Boundary terms in a cluster bound for the Hubbard model with correlated hopping on the sawtooth chain at n = 1

Spin-½ electrons move on an infinite one-dimensional lattice with sites A and B in each cell. Each cell's bonds, with the far end's cell offset in brackets, are of two types:
  α (base): A–A(1), with t = 1, κ = −0.5
  β (teeth): A–B, B–A(1), with t = 1.4, κ = −0.7
Coordination numbers are 4 for A, and 2 for B.

  H = Σ_bonds [−t T_ij + κ(X_ij + X_ji)] + Σ_sites U d_i,

with T_ij = Σ_σ (c†_iσ c_jσ + h.c.), n_i = n_i↑ + n_i↓, d_i = n_i↑ n_i↓ and X_ij = Σ_σ (c†_iσ c_jσ + h.c.) n_i,−σ. Here U = 2. There is n = 1 electron per site, and e is the ground-state energy per site.

Take the cluster A0 B0 A1 B1 A2 B2, with sites numbered 1 to 6 in that order. Sites are named by position, so B1 is site B of cell 1. Which equalities between the means of equivalent operators raise its lower bound on e most, starting from equal weights?

Bounds are rounded outwards (lower ones down, upper ones up). Gaps and percentages come from the printed numbers.

Averaging a ground state over the lattice's symmetries keeps its energy and gives equivalent terms equal means. So if a cluster operator h has the same total coefficient, for each type of term, as one cell of H − μ Σ n_i, then 2e − 2μ = ⟨h⟩, which is at least the lowest level λ of h over all sectors of particle number and Sᶻ. Each bound has its own best μ, and a cluster's means refer to a mixture of the lowest states of h with the right density. The cluster has the bonds α 13 35, β 12 23 34 45 56. Equal weights give
  h = −0.5(T_13 + T_35) − 0.56(T_12 + T_23 + T_34 + T_45 + T_56) + (2/3)(d_1 + d_2 + d_3 + d_4 + d_5 + d_6) − 0.25(X_13 + X_31 + X_35 + X_53) − 0.28(X_12 + X_21 + X_23 + X_32 + X_34 + X_43 + X_45 + X_54 + X_56 + X_65) − μ[(1/3)(n_1 + n_2 + n_3 + n_4 + n_5 + n_6)],
and e ≥ −2.7639 at μ ≈ 0.00. The largest sector has 400 states. Some of the means that should agree are (uncertified)
  d_1 0.150, d_3 0.187, d_5 0.242;
  d_2 0.161, d_4 0.262, d_6 0.363;
  T_13 0.801, T_35 0.623;
  X_13 0.338, X_31 0.373, X_35 0.286, X_53 0.360;
  T_12 1.661, T_23 0.883, T_34 1.358, T_45 0.885, T_56 1.607;
  X_12 0.682, X_32 0.409, X_34 0.588, X_54 0.501, X_56 0.792;
  X_21 0.701, X_23 0.383, X_43 0.768, X_45 0.524, X_65 1.103;
  n_1 0.828, n_3 0.897, n_5 1.039;
  n_2 0.852, n_4 1.097, n_6 1.286.

Upper bounds come from trial states. Uncorrelated sites, filled at random so as to minimize just the on-site terms, have energy 0. A Hartree–Fock state with no appreciable local spins and about equal densities on equivalent sites gives e ≤ −2.4487. Matrix-product states of bond dimension 16 and 40 give e ≤ −2.4861 and −2.4863. A gap is the distance from a lower bound to −2.4863, relative to the energy 2.4863 gained over the uncorrelated sites.

If operators F and G are equivalent in the lattice, a multiple of F − G may be added to h, and the best one forces ⟨F⟩ = ⟨G⟩. We write Y_ij = Σ_σ (c†_iσ c_jσ + h.c.)(n_i,−σ − n_j,−σ)². For the five types of operator whose means disagree most, among simple ones on up to three orbitals, imposing just the most violated relation gives
  n_4 T_12 − n_2 T_45, with mean 1.044: e ≥ −2.6753;
  n_5 T_12 − n_1 T_45, with mean 1.013: e ≥ −2.6730;
  n_3 T_12 − n_1 T_23, with mean 0.910: e ≥ −2.6998;
  Y_12 − Y_45, with mean 0.884: e ≥ −2.6615;
  n_4 T_56 − n_4 T_23, with mean 0.789: e ≥ −2.6654.
Each step below makes such trials and keeps the best, reoptimizing all coefficients. An arrow is a translation, and ~ another symmetry.
step | F | G | their sites | ⟨F⟩, ⟨G⟩ before | both after | lower bound | its rise as a share of the starting gap
1 | Y_12 | Y_45 | A0 B0 ~ B1 A2 | 1.385, 0.501 | 0.928 | −2.6615 | 37%
2 | n_5 n_6 | n_1 n_2 | A2 B2 → A0 B0 | 1.272, 0.320 | 0.848 | −2.6086 | 19%
3 | Y_56 | Y_45 | A2 B2 ~ B1 A2 | 1.125, 0.765 | 0.892 | −2.5851 | 8.5%
4 | X_12 | X_32 | A0 B0 ~ A1 B0 | 0.762, 0.496 | 0.622 | −2.5602 | 9.0%
5 | n_6 T_45 | n_2 T_34 | B2 B1 A2 ~ B0 A1 B1 | 1.522, 1.322 | 1.437 | −2.5536 | 2.4%
6 | n_5 n_6 | n_4 n_5 | A2 B2 ~ B1 A2 | 0.862, 0.718 | 0.836 | −2.5456 | 2.9%
7 | n_1 T_23 | n_3 T_12 | A0 B0 A1 ~ A1 A0 B0 | 1.073, 0.950 | 0.999 | −2.5445 | 0.4%
8 | d_3 T_45 | d_1 T_23 | A1 B1 A2 → A0 B0 A1 | 0.184, 0.077 | 0.146 | −2.5316 | 4.6%
9 | T_25 | T_14 | B0 A2 ~ A0 B1 | −0.497, −0.679 | −0.560 | −2.5276 | 1.4%
10 | X_36 | X_52 | A1 B2 ~ A2 B0 | −0.165, −0.257 | −0.179 | −2.5257 | 0.7%
11 | T_56 | T_23 | A2 B2 ~ B0 A1 | 1.270, 1.163 | 1.237 | −2.5198 | 2.1%
12 | n_1 T_23 | n_5 T_34 | A0 B0 A1 ~ A2 A1 B1 | 1.035, 0.936 | 1.010 | −2.5164 | 1.2%

At step 3 the largest mismatch, 0.390 between n_4 T_56 and n_2 T_34, would have gained 0.0093, against 0.0235 for the one kept. Steps 1, 2, 3, 5, 6, 7, 8, 9, 10 and 12 bring in operators that h did not contain. Rounded to three decimals, the final certificate, at μ = 1.515, adds to h
  −0.024(Y_12 − Y_45) + 0.351(n_5 n_6 − n_1 n_2) + 0.226(Y_56 − Y_45) + 0.271(X_12 − X_32) − 0.004(n_6 T_45 − n_2 T_34) + 0.208(n_5 n_6 − n_4 n_5) + 0.14(n_1 T_23 − n_3 T_12) + 0.51(d_3 T_45 − d_1 T_23) + 0.131(T_25 − T_14) + 0.213(X_36 − X_52) + 0.397(T_56 − T_23) + 0.137(n_1 T_23 − n_5 T_34).
With 0, 1, 2, … electrons the lowest levels are about 0.00, −2.11, −4.94, −6.30, −7.88, −8.062, −8.063, −8.065, −8.019, −7.37, −6.33, −4.56, −2.06. The proved minimum gives e ≥ [−8.0648 + 1.515 × 2]/2 = −2.5174. A separate certificate, not shown, has less rounded coefficients, and its own minimum over all particle numbers gives −2.5164.

Optimizing the weights of H's terms imposes 24 relations and gives −2.5094. Whole families, with S_i the spin at i, P_ij = c†_i↑ c†_i↓ c_j↓ c_j↑ + h.c., S_ij = ½ c†_i σ c_j + h.c. (σ being the Pauli matrices) and R_kij = c†_k↑ c†_k↓ (c_i↓ c_j↑ + c_j↓ c_i↑) + h.c., add to that:
family | more relations | lower bound | share of that gap closed
+ R_kij | 28 | −2.5015 | 34%
+ X_ij | 9 | −2.5016 | 34%
+ S_k·S_ij | 28 | −2.5020 | 32%
+ d_k T_ij | 28 | −2.5020 | 32%
+ n_k T_ij | 28 | −2.5026 | 29%
+ P_ij | 8 | −2.5038 | 24%
+ n_k S_i·S_j | 28 | −2.5046 | 21%
+ T_ij | 3 | −2.5052 | 18%
+ n_i d_j | 20 | −2.5055 | 17%
+ d_k S_i·S_j | 28 | −2.5057 | 16%
+ S_i·S_j | 8 | −2.5066 | 12%
+ Y_ij | 8 | −2.5067 | 12%
+ n_i n_j | 8 | −2.5071 | 10%
+ n_k n_i n_j | 8 | −2.5073 | 9.1%
+ d_i d_j | 8 | −2.5090 | 1.7%
+ the families on up to two orbitals together | 72 | −2.5007 | 38%
The first eight families' largest mismatches at the optimized weights are R_346 −0.135 against R_124 −0.185; X_36 −0.210 against X_14 −0.313; S_3·S_25 −0.105 against S_5·S_36 −0.137; d_1 T_24 0.013 against d_3 T_46 −0.037; n_5 T_36 −0.655 against n_3 T_14 −0.771; P_14 0.034 against P_36 0.004; n_3 S_4·S_5 −0.124 against n_1 S_2·S_3 −0.141; T_36 −0.575 against T_14 −0.670.
The last row took 34 s from a warm start, and the twelve chosen relations reach 94% of its gain over their starting point.

The gap 0.0144 of the best bound splits among the terms of H by the difference of their uncertified means:
term | coefficient per site | mean in the bound | in the best trial state | part of the gap
d_i on A | 1 | 0.19965 | 0.19058 | −0.0091
d_i on B | 1 | 0.24015 | 0.25643 | 0.0163
T_ij on α bonds | −0.5 | 0.41337 | 0.60914 | −0.0979
X_ij on α bonds | −0.5 | 0.21631 | 0.28372 | −0.0337
T_ij on β bonds | −1.4 | 1.24756 | 1.17796 | 0.0974
X_ij on β bonds with i on A | −0.7 | 0.58784 | 0.53517 | 0.0369
X_ij on β bonds with i on B | −0.7 | 0.66788 | 0.66162 | 0.0044
These approximate parts add up to 0.0143.

Result: −2.5007 ≤ e ≤ −2.4863, a gap of 0.58%. The lower bound comes from adding the families on up to two orbitals together, by a separate certificate that is not shown. The best mean-field energy found, −2.4487, is too high by 0.0376 to 0.0520.